Ising model on the double hcp lattice, with J₁, J₁′, J₁″, J₂, J₃ and J₄″

The infinite double hcp lattice has sites (0,0,0), (0,0,2) of type A and (0,1,−1), (1,0,1) of type B, repeated with periods (1,1,0), (−1,2,0) and (0,0,4), with metric R² = x² + xy + y² + 2z². Each site has a spin σ = ±1, and H = Σ J σᵢσⱼ, counting each pair once, with couplings labelled by symmetry class.

class | R² | example | pairs per site
1 | 3 | (0,0,0) to (1,0,1), A–B | 3
1′ | 3 | (0,0,0) to (1,1,0), A–A | 3/2
1″ | 3 | (1,0,1) to (0,2,1), B–B | 3/2
2 | 6 | (0,0,0) to (0,2,1), A–B | 3
3 | 8 | (0,0,0) to (0,0,2), A–A | 1/2
4″ | 9 | (0,1,−1) to (1,0,1), B–B, Δz = ±2 | 3/2

Bound the ground-state energy per site, E₀, for (J₁, J₁′, J₁″, J₂, J₃, J₄″) = (−4, 2, −4, 2, 2, −1), (8, −5, 9, 1, 3, 1), (−4, 2, −2, 1, 1, 2) and (6, 5, −5, −1, −6, 3).

With spatial averages C = ⟨σᵢσⱼ⟩, the energy per site is E = 3J₁C₁ + (3/2)J₁′C₁′ + (3/2)J₁″C₁″ + 3J₂C₂ + (1/2)J₃C₃ + (3/2)J₄″C₄″. An inequality that holds in every state of a small cluster can be averaged over all the cluster's symmetry images. That makes it a linear constraint on these moments in any configuration, periodic or not. Below, a, b, c, … are the values on a cluster's sites, in order, and brackets give the classes of their pairs. Each step adds a constraint that the last optimum violates, and minimizes E again. The steps were picked from a wider search, with the final certificate known.

For (−4, 2, −4, 2, 2, −1), E = −12C₁ + 3C₁′ − 6C₁″ + 6C₂ + C₃ − (3/2)C₄″. Term by term, E ≥ −59/2 at the moments (C₁, C₁′, C₁″, C₂, C₃, C₄″) = (1, −1, 1, −1, −1, 1).
On the right triangle a (0,0,0), b (1,0,1), c (0,2,1) [ab in class 1; bc in 1″; ac in 2], ⟨(a−b+c)²⟩ = 3 − 2C₁ − 2C₁″ + 2C₂ ≥ 1, as the sum is odd, so L₁ = 1 − C₁ − C₁″ + C₂ ≥ 0. It was −2 at the last optimum; now linear programming gives E ≥ −35/2 at (1, −1, 1, 1, −1, 1).
On the equilateral triangle a (0,0,0), b (1,1,0), c (1,0,1) [ac, bc in 1; ab in 1′], (a+b−c)² ≥ 1 gives L₂ = 1 − 2C₁ + C₁′ ≥ 0. It was −2; now E ≥ −23/2 at (1, 1, 1, 1, −1, 1).
On (0,0,0), (1,0,1), (0,0,2) [ab, bc in 1; ac in 3], (a−b+c)² ≥ 1 gives L₃ = 1 − 2C₁ + C₃ ≥ 0. It was −2, but (0, −1, 1, 0, −1, 1) still reaches −23/2.
On (2,−1,0), (0,0,0), (1,1,0) [all pairs in class 1′], (a+b+c)² ≥ 1 gives L₄ = 1 + 3C₁′ ≥ 0. It was −2; now E ≥ −65/6 at (1/3, −1/3, 1, 1/3, −1/3, 1).
The certificate is E + 65/6 = 6L₁ + 2L₂ + L₃ + (1/3)L₄ + (3/2)(1 − C₄″), in which no term is negative. From above, a search of periodic cells suggests σ = +1 only where 4x + 3z ≡ 0, 2 mod 12 (12-site cell). Per cell 12 of 36, 12 of 18, 0 of 18, 12 of 36, 4 of 6 and 0 of 18 pairs are antiparallel, which matches the optimum, so E₀ = −65/6.
Relative to the ordering energy (a uniformly random configuration’s energy minus this one’s), 65/6, the gap went 172%, 62%, 6.2%, 6.2%, 0, and dropping one constraint reopens it to 98% (L₁), 25% (L₂), 6.2% (L₃) or 6.2% (L₄). For general couplings the multipliers are 3J₂ on L₁, (−3J₁ − 3J₂ − J₃)/2 on L₂, J₃/2 on L₃, (3J₁ + 3J₁′ + 3J₂ + J₃)/6 on L₄, (−3J₁″ − 6J₂)/2 on (1 − C₁″) and −3J₄″/2 on (1 − C₄″). Varying J₂ alone, the proof holds for 4/3 ≤ J₂ ≤ 2. Below 4/3 the structure is beaten by σ = +1 everywhere, with moments (1, 1, 1, 1, 1, 1).

For (8, −5, 9, 1, 3, 1), E = 24C₁ − (15/2)C₁′ + (27/2)C₁″ + 3C₂ + (3/2)C₃ + (3/2)C₄″. With L₁ to L₄, E ≥ −51 at (−1, 1, −1, −1, −1, −1).
On (0,0,0), (0,−1,1), (1,0,1) [ab, ac in 1; bc in 1″], (a+b+c)² ≥ 1 gives L₅ = 1 + 2C₁ + C₁″ ≥ 0. It was −2; now E ≥ −27 at (0, 1, −1, −1, −1, −1).
On the sites of L₁, (a+b+c)² ≥ 1 gives L₆ = 1 + C₁ + C₁″ + C₂ ≥ 0. It was −1; now E ≥ −24 at (−1, 1, 1, −1, −1, −1).
On (2,0,−1), (0,0,0), (1,0,1) [bc in 1; ab in 2; ac in 4″], (a+b+c)² ≥ 1 gives L₇ = 1 + C₁ + C₂ + C₄″ ≥ 0. It was −2, but (0, 1, −1, 0, −1, −1) still reaches −24.
On (1,0,1), (2,1,1), (0,2,1) [all pairs in class 1″], (a+b+c)² ≥ 1 gives L₈ = 1 + 3C₁″ ≥ 0. It was −2; now E ≥ −23 at (−1/3, 1, −1/3, −1/3, −1, −1/3).
On the sites of L₃, (a+b+c)² ≥ 1 gives L₉ = 1 + 2C₁ + C₃ ≥ 0. It was −2/3; now E ≥ −22 at (−1/3, 1, −1/3, −1/3, −1/3, −1/3).
On a (0,0,0), b (1,0,1), c (−1,1,1), d (0,2,1), e (0,0,2) [ab, ac, be, ce in 1; bc, bd, cd in 1″; ad, de in 2; ae in 3], ⟨(a+b+c+d+e)²⟩ = 5 + 8C₁ + 6C₁″ + 4C₂ + 2C₃ ≥ 1, so L₁₀ = 2 + 4C₁ + 3C₁″ + 2C₂ + C₃ ≥ 0. It was −4/3; now E ≥ −21 at (−1/3, 1, −1/3, 1/3, −1/3, −1).
On (0,0,0), (1,1,0), (0,2,1) [bc in 1; ab in 1′; ac in 2], (b+c−a)² ≥ 1 gives L₁₁ = 1 + C₁ − C₁′ − C₂ ≥ 0. It was −2/3; now E ≥ −20 at (−1/3, 1, −1/3, −1/3, 1, −1/3).
On a (0,1,−1), b (0,0,0), c (1,0,1), d (−1,1,1), e (0,2,1) [ab, bc, bd in 1; cd, ce, de in 1″; be in 2; ac, ad, ae in 4″], ⟨(a+b+c+d+e)²⟩ = 5 + 6C₁ + 6C₁″ + 2C₂ + 6C₄″ ≥ 1, so L₁₂ = 2 + 3C₁ + 3C₁″ + C₂ + 3C₄″ ≥ 0. It was −4/3; now E ≥ −39/2 at (−1/2, 1, 0, −1/2, 1, 0).
The certificate is E + 39/2 = (3/8)L₇ + (33/8)L₁₀ + 6L₁₁ + (3/8)L₁₂ + (3/2)(1 − C₁′) + (21/8)(1 − C₃). Take σ = +1 only at (1,0,1), (2,1,1), (1,3,1), (0,1,3), (3,1,3), (1,2,3), with periods (2,2,0), (−2,4,0), (0,0,4) (16-site cell). Per cell 36 of 48, 0 of 24, 12 of 24, 36 of 48, 0 of 8 and 12 of 24 pairs are antiparallel, which matches the optimum, so E₀ = −39/2.
Relative to the ordering energy, 39/2, the gap went 162%, 38%, 23%, 23%, 18%, 13%, 7.7%, 2.6%, 0, and dropping one constraint reopens it to 2.6% (L₇), 9.4% (L₁₀), 1.5% (L₁₁) or 2.6% (L₁₂). As C₁″ = −(3/4)L₇ + (1/12)L₁₀ − (1/3)L₁₁ + (1/4)L₁₂ + (1/3)(1 − C₁′) + (1/12)(1 − C₃), any configuration within ε of E₀ has −2ε ≤ C₁″ ≤ (2/3)ε.

For (−4, 2, −2, 1, 1, 2), E = −12C₁ + 3C₁′ − 3C₁″ + 3C₂ + (1/2)C₃ + 3C₄″. With L₁ to L₁₂, E ≥ −23/2 at (1, 1, 1, 1, 1, −1).
On (0,1,−1), (0,0,0), (1,0,1) [ab, bc in 1; ac in 4″], (a−b+c)² ≥ 1 gives L₁₃ = 1 − 2C₁ + C₄″ ≥ 0. It was −2; now E ≥ −49/6 at (1/3, −1/3, 1, 1/3, −1/3, −1/3).
On a (0,1,−1), b (2,−1,0), c (0,0,0), d (1,1,0), e (1,0,1) [ac, ad, be, ce, de in 1; bc, bd, cd in 1′; ab in 2; ae in 4″], ⟨(b+c+d−a−e)²⟩ = 5 − 10C₁ + 6C₁′ − 2C₂ + 2C₄″ ≥ 1, so L₁₄ = 2 − 5C₁ + 3C₁′ − C₂ + C₄″ ≥ 0. It was −4/3, but (1/3, −1/3, −1/3, −1, −1/3, −1/3) still reaches −49/6.
On (0,0,0), (0,2,1), (0,0,2) [ab, bc in 2; ac in 3], (a+b+c)² ≥ 1 gives L₁₅ = 1 + 2C₂ + C₃ ≥ 0. It was −4/3; now E ≥ −15/2 at (1/2, 0, 0, −1/2, 0, 0).
The certificate is E + 15/2 = 3L₁ + 2L₁₃ + L₁₄ + (1/2)L₁₅. Take σ = −1 only where x + y + z ≡ 0 mod 2 (8-site cell). Per cell 8 of 24, 8 of 12, 8 of 12, 24 of 24, 0 of 4 and 8 of 12 pairs are antiparallel, and the moments are (1/3, −1/3, −1/3, −1, 1, −1/3), so E₀ = −15/2.
Relative to the ordering energy, 15/2, the gap went 53%, 8.9%, 8.9%, 0, and dropping one constraint reopens it to 53% (L₁), 41% (L₁₃), 8.9% (L₁₄) or 8.9% (L₁₅). The simpler choice of σ = +1 everywhere has moments (1, 1, 1, 1, 1, 1), so the certificate's nonzero term is L₁₅ = 4, and it lies (1/2)·4 = 2 above the lower bound.

For (6, 5, −5, −1, −6, 3), E = 18C₁ + (15/2)C₁′ − (15/2)C₁″ − 3C₂ − 3C₃ + (9/2)C₄″. With L₁ to L₁₅, E ≥ −67/2 at (−1, −1/3, 1, 1/3, 1, −1/3).
On the sites of L₂, (a+b+c)² ≥ 1 gives L₁₆ = 1 + 2C₁ + C₁′ ≥ 0. It was −4/3; now E ≥ −53/2 at (−1/3, −1/3, 1, 1, 1, −1).
On the sites of L₁, (a+b−c)² ≥ 1 gives L₁₇ = 1 + C₁ − C₁″ − C₂ ≥ 0. It was −4/3; now E ≥ −39/2 at (−1/3, −1/3, 1, −1/3, 1, −1/3).
On the sites of L₁₄, ⟨(a+b+c+d+e)²⟩ = 5 + 10C₁ + 6C₁′ + 2C₂ + 2C₄″ ≥ 1, so L₁₈ = 2 + 5C₁ + 3C₁′ + C₂ + C₄″ ≥ 0. It was −4/3; now E ≥ −35/2 at (0, −1/3, 1, 0, 1, −1).
The certificate is E + 35/2 = L₄ + 3L₇ + (15/2)L₁₇ + (3/2)L₁₈ + 3(1 − C₃). Take σ = −1 only where x − y ≡ 0, 2, 5 mod 6 (8-site cell). Per cell 12 of 24, 8 of 12, 0 of 12, 12 of 24, 0 of 4 and 12 of 12 pairs are antiparallel, which matches the optimum, so E₀ = −35/2.
Relative to the ordering energy, 35/2, the gap went 91%, 51%, 11%, 0, and dropping one constraint reopens it to 39% (L₁₇) or 11% (L₁₈). Dropping just L₄ or L₇ costs nothing. For general couplings the multipliers are (2J₁′ + 3J₄″ − 3J₁ − 3J₂)/4 on L₄, (9J₄″ − 3J₁ − 3J₂)/4 on L₇, (3J₄″ − 6J₂)/2 on L₁₇, (3J₁ + 3J₂ − 3J₄″)/4 on L₁₈, (6J₂ − 3J₁″ − 3J₄″)/2 on (1 − C₁″) and −J₃/2 on (1 − C₃). Varying J₃ alone, the proof holds for J₃ ≤ 0. Above 0 the structure is beaten by σ = −1 only where 2x − 2y + 3z ≡ 0, 5, 11 mod 12 (8-site cell), with moments (0, −1/3, 1, 0, −1, −1).

The searches whose results were kept took 0.02 s, with candidate clusters and inequalities already listed.